Ground-state bootstrap of a chain of quartic oscillators

On the whole of ℝ³, with ħ = 1, H = p_x² + 0.5p_y² + 0.5p_z² + V and
  V = 0.5(x² + y² + z²) + (x⁴ + y⁴ + z⁴) + 0.25[(x − y)² + (y − z)²] − 0.25x.
Bound the ground energy E₀ on both sides.

Bounds, including derived ones, are rounded outwards (lower ones down, upper ones up). Widths, growth factors and percentages come from the printed numbers, and keep two significant digits.

Expanded, V = x⁴ + y⁴ + z⁴ + 0.75x² − 0.5xy + y² − 0.5yz + 0.75z² − 0.25x. The partial derivatives of V are
  V_x = 4x³ + 1.5x − 0.5y − 0.25
  V_y = 4y³ − 0.5x + 2y − 0.5z
  V_z = 4z³ − 0.5y + 1.5z
Stationarity, ⟨[H, O]⟩ = 0, gives
  O = xp_x: ⟨p_x²⟩ = 2⟨x⁴⟩ + 0.75⟨x²⟩ − 0.25⟨xy⟩ − 0.125⟨x⟩
  O = yp_y: ⟨p_y²⟩ = 4⟨y⁴⟩ − 0.5⟨xy⟩ + 2⟨y²⟩ − 0.5⟨yz⟩
  O = zp_z: ⟨p_z²⟩ = 4⟨z⁴⟩ − 0.5⟨yz⟩ + 1.5⟨z²⟩
  O = p_x: 4⟨x³⟩ + 1.5⟨x⟩ − 0.5⟨y⟩ − 0.25 = 0
  O = p_y: 4⟨y³⟩ − 0.5⟨x⟩ + 2⟨y⟩ − 0.5⟨z⟩ = 0
So E₀ = ⟨ε⟩, with ε = 3x⁴ + 3y⁴ + 3z⁴ + 1.5x² − xy + 2y² − yz + 1.5z² − 0.375x.

Every state has ⟨O†O⟩ ≥ 0, and the ground state also has ⟨O†[H, O]⟩ ≥ 0, as O cannot lower its energy. For O = ∂_x + W, with a polynomial W, these are ⟨P⟩ ≥ 0 and ⟨N⟩ ≥ 0, where
  P = 0.5xV_x + W² − W_x, N = ½V_xx − 2WV_x + W_x² + 0.5W_y² + 0.5W_z², and likewise in the other variables, with their own ⟨p²⟩ from above as the first term of P.

From below:
  O = ∂_x − 0.1 + 1.2x − 0.1y + 0.1x²: P₁ = 2.01x⁴ + 0.24x³ − 0.02x²y + 2.17x² − 0.49xy + 0.01y² − 0.565x + 0.02y − 1.19
  O = ∂_y − 0.1x + 1.8y − 0.1z: P₂ = 4y⁴ + 0.01x² − 0.86xy + 0.02xz + 5.24y² − 0.86yz + 0.01z² − 1.8
  O = ∂_z − 0.1y + 1.6z: P₃ = 4z⁴ + 0.01y² − 0.82yz + 4.06z² − 1.6
  ε − P₁ − 0.5P₂ − 0.5P₃ = 0.99x⁴ + y⁴ + z⁴ − 0.24x³ + 0.02x²y − 0.675x² − 0.08xy − 0.01xz − 0.635y² − 0.16yz − 0.535z² + 0.19x − 0.02y + 2.89
This equals 2.45 + vᵀGv, where the positive pivots of G's Gaussian elimination show that it is a sum of squares:
  v = (z², yz, y², xz, x², y, x, 1), G = [1, 0, −0.1, 0, −0.04, 0, 0, −0.2675; 0, 0.2, 0, 0, 0, 0, −0.029, −0.08; −0.1, 0, 1, 0, 0, 0, 0, −0.34; 0, 0, 0, 0.08, 0, 0.029, 0, −0.005; −0.04, 0, 0, 0, 0.99, 0.01, −0.12, −0.4; 0, 0, 0, 0.029, 0.01, 0.045, −0.04, −0.01; 0, −0.029, 0, 0, −0.12, −0.04, 0.125, 0.095; −0.2675, −0.08, −0.34, −0.005, −0.4, −0.01, 0.095, 0.44], pivots ≈ 1.0, 0.20, 0.99, 0.080, 0.99, 0.034, 0.062, 0.015
Hence E₀ ≥ 2.45.

From above:
  O = ∂_x + 2x: N₄ = −16x⁴ + 2xy + x + 4.75
  O = ∂_y + 2.6y: N₅ = −20.8y⁴ + 2.6xy − 4.4y² + 2.6yz + 4.38
  O = ∂_z + 2.5z: N₆ = −20z⁴ + 2.5yz − 1.5z² + 3.875
  −ε − 0.3N₄ − 0.2N₅ − 0.2N₆ = 1.8x⁴ + 1.16y⁴ + z⁴ − 1.5x² − 0.12xy − 1.12y² − 0.02yz − 1.2z² + 0.075x − 3.076
This equals −4.16 + vᵀGv:
  v = (z², yz, y², xy, x², x, 1), G = [1, 0, −0.01, 0, 0, 0, −0.6; 0, 0.02, 0, 0, 0, 0, −0.01; −0.01, 0, 1.16, 0, −0.07, 0, −0.56; 0, 0, 0, 0.14, 0, 0, −0.06; 0, 0, −0.07, 0, 1.8, 0, −0.78; 0, 0, 0, 0, 0, 0.06, 0.0375; −0.6, −0.01, −0.56, −0.06, −0.78, 0.0375, 1.084], pivots ≈ 1.0, 0.020, 1.2, 0.14, 1.8, 0.060, 0.025
Hence E₀ ≤ 4.16.

Give weight 1 to x, y and z and weight 2 to each momentum. Both conditions, for all O up to a total weight, and stationarity, for products of two such O, form a semidefinite program in the moments. Its least and greatest ⟨H⟩ bound E₀, and its duals are checked exactly. The width between the bounds is relative to the zero-point energy, E₀ − min V ≈ 3.12.

constraints | free moments | lower | upper | width | seconds
⟨V⟩ with position moments only | 34 | −0.0220 | none | — | 0.02
weight 2, without ⟨O†[H, O]⟩ ≥ 0 | 28 | 2.60 | none | — | 0.04
weight 2 (13 operators) | 46 | 2.60 | 3.94 | 0.43 | 0.07
weight 3 (32 operators) | 134 | 3.0906 | 3.135 | 0.014 | 1
weight 4 (71 operators) | 263 | 3.093764 | 3.09426 | 1.6×10⁻⁴ | 20

Trial states give E₀ ≤ 3.1008 (Hartree product) and E₀ ≤ 3.093776 (24 oscillator states a variable). The bootstrap's upper bound passes the first at weight 4.

With constraints left out at weight 3, each bound's distance from the opposite end of the best interval, [3.093764, 3.093776], grows by the factor in brackets:

restriction | lower | upper
momenta appear in no product | 3.0839 (×3.1) | 3.90 (×20)
⟨O†[H, O]⟩ ≥ 0 only to weight 2, stationarity kept | 2.60 (×160) | 3.94 (×21)
no O of weight 3 acts on x | 2.86 (×74) | 3.51 (×10)
no O of weight 3 acts on y | 2.96 (×42) | 3.34 (×6.0)
no O of weight 3 acts on z | 2.95 (×45) | 3.36 (×6.5)

The same constraints bound other means. The further columns are uncertified.

mean of | certified at weight 3 | a loose optimum at weight 2, without ⟨O†[H, O]⟩ ≥ 0 | Hartree product state
x | [0.045, 0.059] | 0.040 | 0.051
y | [0.0012, 0.0105] | 0.0037 | 0.0057
z | [−0.005, 0.006] | 0.00035 | 0.00068
x² | [0.312, 0.324] | 0.40 | 0.32
y² | [0.2309, 0.2368] | 0.29 | 0.23
z² | [0.2400, 0.2472] | 0.31 | 0.24
xy | [0.0111, 0.0176] | 0.027 | 0.00029
yz | [0.0110, 0.0163] | 0.026 | 0 within 10⁻⁴
xz | [−0.0026, 0.0050] | 0.0035 | 0 within 10⁻⁴

The covariance of x and y is in [0.0104, 0.0176], so they are correlated. A Gaussian with variances 0.31, 0.23 and 0.24, centred at (0.05, 0.01, 0), gives E₀ ≤ 3.1271, above the best upper bound by 1.1% of the zero-point energy. The harmonic approximation min V + ½Σω, with min V ≈ −0.022 and ω ≈ 1.07, 1.45, 1.99, gives 2.233, which is provably too low.